Classical Heisenberg spins on the breathing kagome lattice, with J₁ and J₂

The infinite breathing kagome lattice has sites (0,0), (2,0), (0,2), repeated with periods (5,0) and (0,5), with metric R² = x² + xy + y². Each site has a classical unit vector S in three dimensions, and H = Σ J Sᵢ·Sⱼ, counting each pair once, with couplings labelled by symmetry class.

class | R² | example | pairs per site
1 | 4 | (0,0) to (2,0) | 1
2 | 9 | (−3,0) to (0,0) | 1

Bound the ground-state energy per site, E₀, for (J₁, J₂) = (−3, 1), (5, 1), (−6, 1) and (6, 1).

The Luttinger–Tisza method relaxes |S| = 1 on every site to ⟨|S|²⟩ = 1 on average. The energy is then a quadratic form in Fourier modes, so E₀ ≥ min λ(k), where λ is the lowest eigenvalue of Λ = ½ Σ J e^(ik·r), summed over the separations r from one sublattice to another. Here k·r = ux + vy, and the sublattices are those of (0,0), (0,2) and (2,0). The nonzero upper entries are
Λ₁₂ = (1/2)J₁ e^(2iv) + (1/2)J₂ e^(−3iv)
Λ₁₃ = (1/2)J₁ e^(2iu) + (1/2)J₂ e^(−3iu)
Λ₂₃ = (1/2)J₁ e^(i(2u−2v)) + (1/2)J₂ e^(i(−3u+3v))

Symmetric points of the zone, with some exact eigenvalues, are:
k₁ = (0°, 0°): (−J₁ − J₂)/2 (×2), J₁ + J₂
k₂ = (36°, 0°): (−J₁ − J₂)/2, and two more
k₃ = (−24°, 24°): (−J₁ − J₂)/2, (2J₁ − J₂)/2, (2J₂ − J₁)/2

For (−3, 1), in terms of each class's mean C = ⟨Sᵢ·Sⱼ⟩, the energy per site is E = −3C₁ + C₂ ≥ −4. A squared sum of the spins a, b, c, … of a cluster is never negative, and averaging it over the cluster's symmetry images constrains these means. Brackets give the classes of its pairs.
On the equilateral triangle a (0,−3), b (−3,0), c (0,0) [all pairs in class 2], ⟨|a + b + c|²⟩ = 3 + 6C₂, so L₁ = 1 + 2C₂ ≥ 0. So E + 7/2 = (1/2)L₁ + 3(1 − C₁) ≥ 0.
In floating point, λ = −2, −3.3723, −7/2 at the symmetric points. The least found is −7/2, at k₃.
Coplanar spins at azimuth k·r + φ on the site at r (one φ for each sublattice), with k = (24°, −24°), φ = (0°, 48°, −48°), all at polar angle 90° (as whenever none is given), have C = (1, −1/2) and E = −7/2. So E₀ = −7/2. Relative to the size of the upper bound, the gaps were 14% (bonds) and 0 (squares). The lower bound used only ⟨|S|²⟩ = 1, so it holds for every mode. The uniform mode has eigenvalue −2, so at magnetization M, E ≥ −7/2 + (3/2)M², and a field h ≥ 3, which adds −hM, saturates the spins.

For (5, 1), E = 5C₁ + C₂ ≥ −6.
On the equilateral triangle a (0,0), b (2,0), c (0,2) [all pairs in class 1], ⟨|a + b + c|²⟩ = 3 + 6C₁, so L₂ = 1 + 2C₁ ≥ 0. So E + 3 = (1/2)L₁ + (5/2)L₂ ≥ 0.
Here λ = −3, −3, −3 at the symmetric points. The least found is −3, at every k sampled.
Coplanar spins with k = (0°, 0°), φ = (0°, 120°, −120°) have C = (−1/2, −1/2) and E = −3. So E₀ = −3. The gaps were 100% (bonds) and 0 (squares).

For (−6, 1), E = −6C₁ + C₂ ≥ −7. Better, E + 13/2 = (1/2)L₁ + 6(1 − C₁) ≥ 0.
Here λ = −5, −6.3551, −13/2 at the symmetric points. The least found is −13/2, at k₃.
Coplanar spins with k = (24°, −24°), φ = (0°, 48°, −48°) have C = (1, −1/2) and E = −13/2. So E₀ = −13/2. The gaps were 7.7% (bonds) and 0 (squares).

For (6, 1), E = 6C₁ + C₂ ≥ −7. Better, E + 7/2 = (1/2)L₁ + 3L₂ ≥ 0.
Here λ = −7/2, −7/2, −7/2 at the symmetric points. The least found is −7/2, at every k sampled.
Coplanar spins with k = (0°, 0°), φ = (0°, 120°, −120°) have C = (−1/2, −1/2) and E = −7/2. So E₀ = −7/2. The gaps were 100% (bonds) and 0 (squares).